Ising model on the stacked triangular lattice, with J₁, J₂, J₃, J₃′, J₄ and J₅

The infinite stacked triangular lattice consists of the integer points (x, y, z), with metric R² = x² + xy + y² + 2z². Each site has a spin σ = ±1, and H = Σ J σᵢσⱼ, counting each pair once, with couplings labelled by symmetry class.

class | R² | example | pairs per site
1 | 1 | (0,0,0) to (1,0,0) | 3
2 | 2 | (0,0,0) to (0,0,1) | 1
3 | 3 | (0,0,0) to (1,0,1), Δz = ±1 | 6
3′ | 3 | (0,0,0) to (1,1,0), Δz = 0 | 3
4 | 4 | (0,0,0) to (2,0,0) | 3
5 | 5 | (0,0,0) to (1,1,1) | 6

Bound the ground-state energy per site, E₀, for (J₁, J₂, J₃, J₃′, J₄, J₅) = (8, 5, 4, 2, 5, −3), (−3, 2, −2, 1, 1, 1), (20, −19, −5, 2, 2, 9), (6, 5, 4, 6, 2, −1) and (4, 1, 1, −1, 1, 1).

With spatial averages C = ⟨σᵢσⱼ⟩, the energy per site is E = 3J₁C₁ + J₂C₂ + 6J₃C₃ + 3J₃′C₃′ + 3J₄C₄ + 6J₅C₅. An inequality that holds in every state of a small cluster can be averaged over all the cluster's symmetry images. That makes it a linear constraint on these moments in any configuration, periodic or not. Below, a, b, c, … are the values on a cluster's sites, in order, and brackets give the classes of their pairs. Each step adds a constraint that the last optimum violates, and minimizes E again. The steps were picked from a wider search, with the final certificate known.

For (8, 5, 4, 2, 5, −3), E = 24C₁ + 5C₂ + 24C₃ + 6C₃′ + 15C₄ − 18C₅. Term by term, E ≥ −92 at the moments (C₁, C₂, C₃, C₃′, C₄, C₅) = (−1, −1, −1, −1, −1, 1).
On the triangle a (0,0,0), b (2,0,0), c (1,0,1) [ac, bc in class 3; ab in 4], ⟨(a+b+c)²⟩ = 3 + 4C₃ + 2C₄ ≥ 1, as the sum is odd, so L₁ = 1 + 2C₃ + C₄ ≥ 0. It was −2 at the last optimum; now linear programming gives E ≥ −68 at (−1, −1, 0, −1, −1, 1).
On the equilateral triangle a (0,0,0), b (1,0,0), c (0,1,0) [all pairs in class 1], (a+b+c)² ≥ 1 gives L₂ = 1 + 3C₁ ≥ 0. It was −2; now E ≥ −52 at (−1/3, −1, 0, −1, −1, 1).
On (0,1,0), (1,2,0), (2,0,1) [ab in 3′; ac, bc in 5], (a+b−c)² ≥ 1 gives L₃ = 1 + C₃′ − 2C₅ ≥ 0. It was −2; now E ≥ −40 at (−1/3, −1, 0, 1, −1, 1).
On (0,0,0), (1,1,0), (0,0,1) [ac in 2; ab in 3′; bc in 5], (a−b+c)² ≥ 1 gives L₄ = 1 + C₂ − C₃′ − C₅ ≥ 0. It was −2; now E ≥ −36 at (−1/3, −1, 0, −1/3, −1, 1/3).
On (0,0,0), (2,0,0), (0,2,0) [all pairs in class 4], (a+b+c)² ≥ 1 gives L₅ = 1 + 3C₄ ≥ 0. It was −2; now E ≥ −34 at (−1/3, −1, −1/3, −1/3, −1/3, 1/3).
On (0,0,0), (1,0,0), (0,0,1) [ab in 1; ac in 2; bc in 3], (a+b+c)² ≥ 1 gives L₆ = 1 + C₁ + C₂ + C₃ ≥ 0. It was −2/3; now E ≥ −32 at (−1/3, −1/3, −1/3, 1/9, −1/3, 5/9).
On a (0,0,0), b (1,0,0), c (0,1,0), d (0,0,1), e (1,0,1) [ab, ac, bc, de in 1; ad, be in 2; ae, bd, cd, ce in 3], ⟨(a+b+c+d+e)²⟩ = 5 + 8C₁ + 4C₂ + 8C₃ ≥ 1, so L₇ = 1 + 2C₁ + C₂ + 2C₃ ≥ 0. It was −2/3; now E ≥ −30 at (−1/3, 1/3, −1/3, 5/9, −1/3, 7/9).
The certificate is E + 30 = 9L₁ + 6L₂ + 8L₃ + 2L₄ + 2L₅ + 3L₇, in which no term is negative. From above, a search of periodic cells suggests σ = −1 only where x − y + 3z ≡ 0, 1, 4 mod 6 (6-site cell). Per cell 12 of 18, 2 of 6, 24 of 36, 4 of 18, 12 of 18 and 4 of 36 pairs are antiparallel, which matches the optimum, so E₀ = −30.
Relative to the ordering energy (a uniformly random configuration’s energy minus this one’s), 30, the gap went 207%, 127%, 73%, 33%, 20%, 13%, 6.7%, 0, and dropping one constraint reopens it to 20% (L₁), 20% (L₂), 44% (L₃), 4.4% (L₄), 13% (L₅) or 6.7% (L₇). For general couplings the multipliers are 3J₃ − J₂ − 2J₃′ − 2J₅ on L₁, (3J₁ − 2J₂ − 4J₃′ − 4J₅)/3 on L₂, J₃′ − 2J₅ on L₃, −2J₃′ − 2J₅ on L₄, (J₂ − 3J₃ + 2J₃′ + 3J₄ + 2J₅)/3 on L₅ and J₂ + 2J₃′ + 2J₅ on L₇. Varying J₂ alone, the proof holds for 2 ≤ J₂ ≤ 14. Below 2 the structure is beaten by σ = −1 only where x − y ≡ 0 mod 3 (3-site cell), with moments (−1/3, 1, −1/3, 1, −1/3, 1). Above 14 it is beaten by σ = −1 only where y + 2z ≡ 0, 1 mod 4 (4-site cell), with moments (1/3, −1, −1/3, −1/3, −1/3, 1/3).

For (−3, 2, −2, 1, 1, 1), E = −9C₁ + 2C₂ − 12C₃ + 3C₃′ + 3C₄ + 6C₅. With L₁ to L₇, E ≥ −33 at (1, −1, 1, −1, −1/3, −1).
On (0,0,0), (1,0,0), (1,1,1) [ab in 1; bc in 3; ac in 5], (a−b+c)² ≥ 1 gives L₈ = 1 − C₁ − C₃ + C₅ ≥ 0. It was −2; now E ≥ −18 at (0, −1, 1, −1, −1/3, 0).
On the sites of L₁, (a+b−c)² ≥ 1 gives L₉ = 1 − 2C₃ + C₄ ≥ 0. It was −4/3; now E ≥ −16 at (2/3, −1, 1/3, −1, −1/3, 0).
On the sites of L₆, (a−b+c)² ≥ 1 gives L₁₀ = 1 − C₁ + C₂ − C₃ ≥ 0. It was −1; now E ≥ −14 at (2/3, 0, 1/3, −1, −1/3, 0).
On (2,0,0), (0,1,0), (1,2,0) [all pairs in class 3′], (a+b+c)² ≥ 1 gives L₁₁ = 1 + 3C₃′ ≥ 0. It was −2; now E ≥ −37/3 at (1, 1/3, 1/3, −1/3, −1/3, 1/3).
On (0,0,0), (1,0,0), (2,0,0) [ab, bc in 1; ac in 4], (a−b+c)² ≥ 1 gives L₁₂ = 1 − 2C₁ + C₄ ≥ 0. It was −4/3; now E ≥ −35/3 at (1/3, −1/3, 1/3, −1/3, −1/3, −1/3).
On a (−1,0,0), b (0,0,0), c (0,1,0), d (1,−1,1), e (0,0,1) [ab, bc, de in 1; be in 2; ae, bd, ce in 3; ac in 3′; ad, cd in 5], ⟨(a−b+c+d−e)²⟩ = 5 − 6C₁ + 2C₂ − 6C₃ + 2C₃′ + 4C₅ ≥ 1, so L₁₃ = 2 − 3C₁ + C₂ − 3C₃ + C₃′ + 2C₅ ≥ 0. It was −4/3; now E ≥ −9 at (1/3, 1, 1/3, −1/3, −1/3, −1/3).
The certificate is E + 9 = (1/2)L₅ + (3/2)L₉ + 3L₁₃ + (1 − C₂). Take σ = −1 only where y ≡ 0, 1 mod 4 (4-site cell). Per cell 4 of 12, 0 of 4, 8 of 24, 8 of 12, 8 of 12 and 16 of 24 pairs are antiparallel, which matches the optimum, so E₀ = −9.
Relative to the ordering energy, 9, the gap went 267%, 100%, 78%, 56%, 37%, 30%, 0, and dropping one constraint reopens it to 3.7% (L₅), 22% (L₉) or 30% (L₁₃). The simpler choice of σ = +1 everywhere has moments (1, 1, 1, 1, 1, 1), so the certificate's nonzero term is L₅ = 4, and it lies (1/2)·4 = 2 above the lower bound.

For (20, −19, −5, 2, 2, 9), E = 60C₁ − 19C₂ − 30C₃ + 6C₃′ + 6C₄ + 54C₅. With L₁ to L₁₃, E ≥ −107 at (−1/3, 1, 1/3, −1/3, −1/3, −1).
On the sites of L₆, (a+b−c)² ≥ 1 gives L₁₄ = 1 + C₁ − C₂ − C₃ ≥ 0. It was −2/3; now E ≥ −283/3 at (−1/3, 1/3, 1/3, −1/3, −1/3, −1).
On the sites of L₃, (a+b+c)² ≥ 1 gives L₁₅ = 1 + C₃′ + 2C₅ ≥ 0. It was −4/3; now E ≥ −259/3 at (−1/3, 1/3, 1/3, 1, −1/3, −1).
On the sites of L₄, (b+c−a)² ≥ 1 gives L₁₆ = 1 − C₂ − C₃′ + C₅ ≥ 0. It was −4/3; now E ≥ −72 at (−1/3, 0, 2/3, 1/3, 1/3, −2/3).
On (0,0,0), (0,1,0), (1,0,1) [ab in 1; ac, bc in 3], (a+b−c)² ≥ 1 gives L₁₇ = 1 + C₁ − 2C₃ ≥ 0. It was −2/3; now E ≥ −203/3 at (−1/3, 1/3, 1/3, 1/9, −1/3, −5/9).
On the sites of L₇, ⟨(a+b+c−d−e)²⟩ = 5 + 8C₁ − 4C₂ − 8C₃ ≥ 1, so L₁₈ = 1 + 2C₁ − C₂ − 2C₃ ≥ 0. It was −2/3; now E ≥ −193/3 at (−1/3, −1/3, 1/3, 5/9, −1/3, −7/9).
The certificate is E + 193/3 = (46/3)L₂ + 6L₉ + 20L₁₅ + 14L₁₆ + 4L₁₇ + 5L₁₈. Take σ = −1 only at (0,0,0), (2,0,0), (0,1,0), (0,0,1), (1,0,1), (0,2,1), with periods (1,1,0), (0,0,2), (3,−3,0) (12-site cell). Per cell 24 of 36, 8 of 12, 24 of 72, 8 of 36, 24 of 36 and 64 of 72 pairs are antiparallel, which matches the optimum, so E₀ = −193/3.
Relative to the ordering energy, 193/3, the gap went 66%, 47%, 34%, 12%, 5.2%, 0, and dropping one constraint reopens it to 10% (L₂), 31% (L₁₅), 23% (L₁₆), 1.7% (L₁₇) or 5.2% (L₁₈). Dropping just L₉ costs nothing. As C₄ = −1/3 + (1/3)L₂ + L₉ − L₁₇, any configuration within ε of E₀ has −1/3 − (1/4)ε ≤ C₄ ≤ −1/3 + (1/6)ε.

For (6, 5, 4, 6, 2, −1), E = 18C₁ + 5C₂ + 24C₃ + 18C₃′ + 6C₄ − 6C₅. With L₁ to L₁₈, E ≥ −23 at (−1/3, 1, −2/3, −1/3, 1/3, 1/3).
On (0,0,0), (1,1,0), (1,0,1) [ac, bc in 3; ab in 3′], (a+b+c)² ≥ 1 gives L₁₉ = 1 + 2C₃ + C₃′ ≥ 0. It was −2/3; now E ≥ −67/3 at (−1/3, 1/3, −1/3, −1/3, −1/3, 1/3).
On a (0,−1,0), b (−1,0,0), c (1,0,0), d (0,1,0), e (0,0,1) [ab, cd in 1; ae, be, ce, de in 3; ac, bd in 3′; ad, bc in 4], ⟨(a+b+c+d+e)²⟩ = 5 + 4C₁ + 8C₃ + 4C₃′ + 4C₄ ≥ 1, so L₂₀ = 1 + C₁ + 2C₃ + C₃′ + C₄ ≥ 0. It was −2/3; now E ≥ −55/3 at (−1/3, 1/3, −1/3, −1/3, 1/3, 1/3).
On a (1,−1,0), b (−1,0,0), c (0,0,0), d (0,1,0), e (0,0,1) [ac, bc, cd in 1; ce in 2; ae, be, de in 3; ab, ad, bd in 3′], ⟨(a+b+c+d+e)²⟩ = 5 + 6C₁ + 2C₂ + 6C₃ + 6C₃′ ≥ 1, so L₂₁ = 2 + 3C₁ + C₂ + 3C₃ + 3C₃′ ≥ 0. It was −2/3; now E ≥ −17 at (1/3, −1, −1/3, −1/3, −1/3, 1/3).
The certificate is E + 17 = 3L₃ + 3L₇ + L₁₁ + 6L₂₀ + 2L₂₁. Take σ = −1 only where y + 2z ≡ 0, 1 mod 4 (4-site cell). Per cell 4 of 12, 4 of 4, 16 of 24, 8 of 12, 8 of 12 and 8 of 24 pairs are antiparallel, which matches the optimum, so E₀ = −17.
Relative to the ordering energy, 17, the gap went 35%, 31%, 7.8%, 0, and dropping one constraint reopens it to 20% (L₃), 5.9% (L₇), 12% (L₂₀) or 7.8% (L₂₁). Dropping just L₁₁ costs nothing. For general couplings the multipliers are −3J₅ on L₃, J₁ − 2J₃ + J₄ on L₅, 3J₂ + 6J₃ − 6J₁ on L₇, 2J₂ + 4J₃ + J₃′ + J₅ − 5J₁ on L₁₁, 6J₃ − 3J₁ on L₂₀ and 6J₁ − 2J₂ − 6J₃ on L₂₁. Varying J₃′ alone, the proof holds for J₃′ ≥ 5.

For (4, 1, 1, −1, 1, 1), E = 12C₁ + C₂ + 6C₃ − 3C₃′ + 3C₄ + 6C₅. With L₁ to L₂₁, E ≥ −13 at (−1/3, −1, 1/3, 1, −1/3, −1).
The certificate is E + 13 = 2L₂ + L₅ + 3L₇ + 2L₁₆ + (1 − C₃′) + 4(1 + C₅). Take σ = −1 only where 2x − 2y + 3z ≡ 0, 1, 2 mod 6 (6-site cell). Per cell 12 of 18, 6 of 6, 12 of 36, 0 of 18, 12 of 18 and 36 of 36 pairs are antiparallel, which matches the optimum, so E₀ = −13.
Relative to the ordering energy, 13, dropping one constraint reopens the gap to 5.1% (L₅), 5.1% (L₇) or 21% (L₁₆). Dropping just L₂ costs nothing. The simpler choice of σ = +1 only where x − y − z ≡ 0 mod 3 (3-site cell) has moments (−1/3, −1/3, 1/3, 1, −1/3, −1/3), so the certificate's nonzero terms are L₇ = 2/3 and 1 + C₅ = 2/3, and it lies 3·(2/3) + 4·(2/3) = 14/3 above the lower bound.

The searches whose results were kept took 2 s.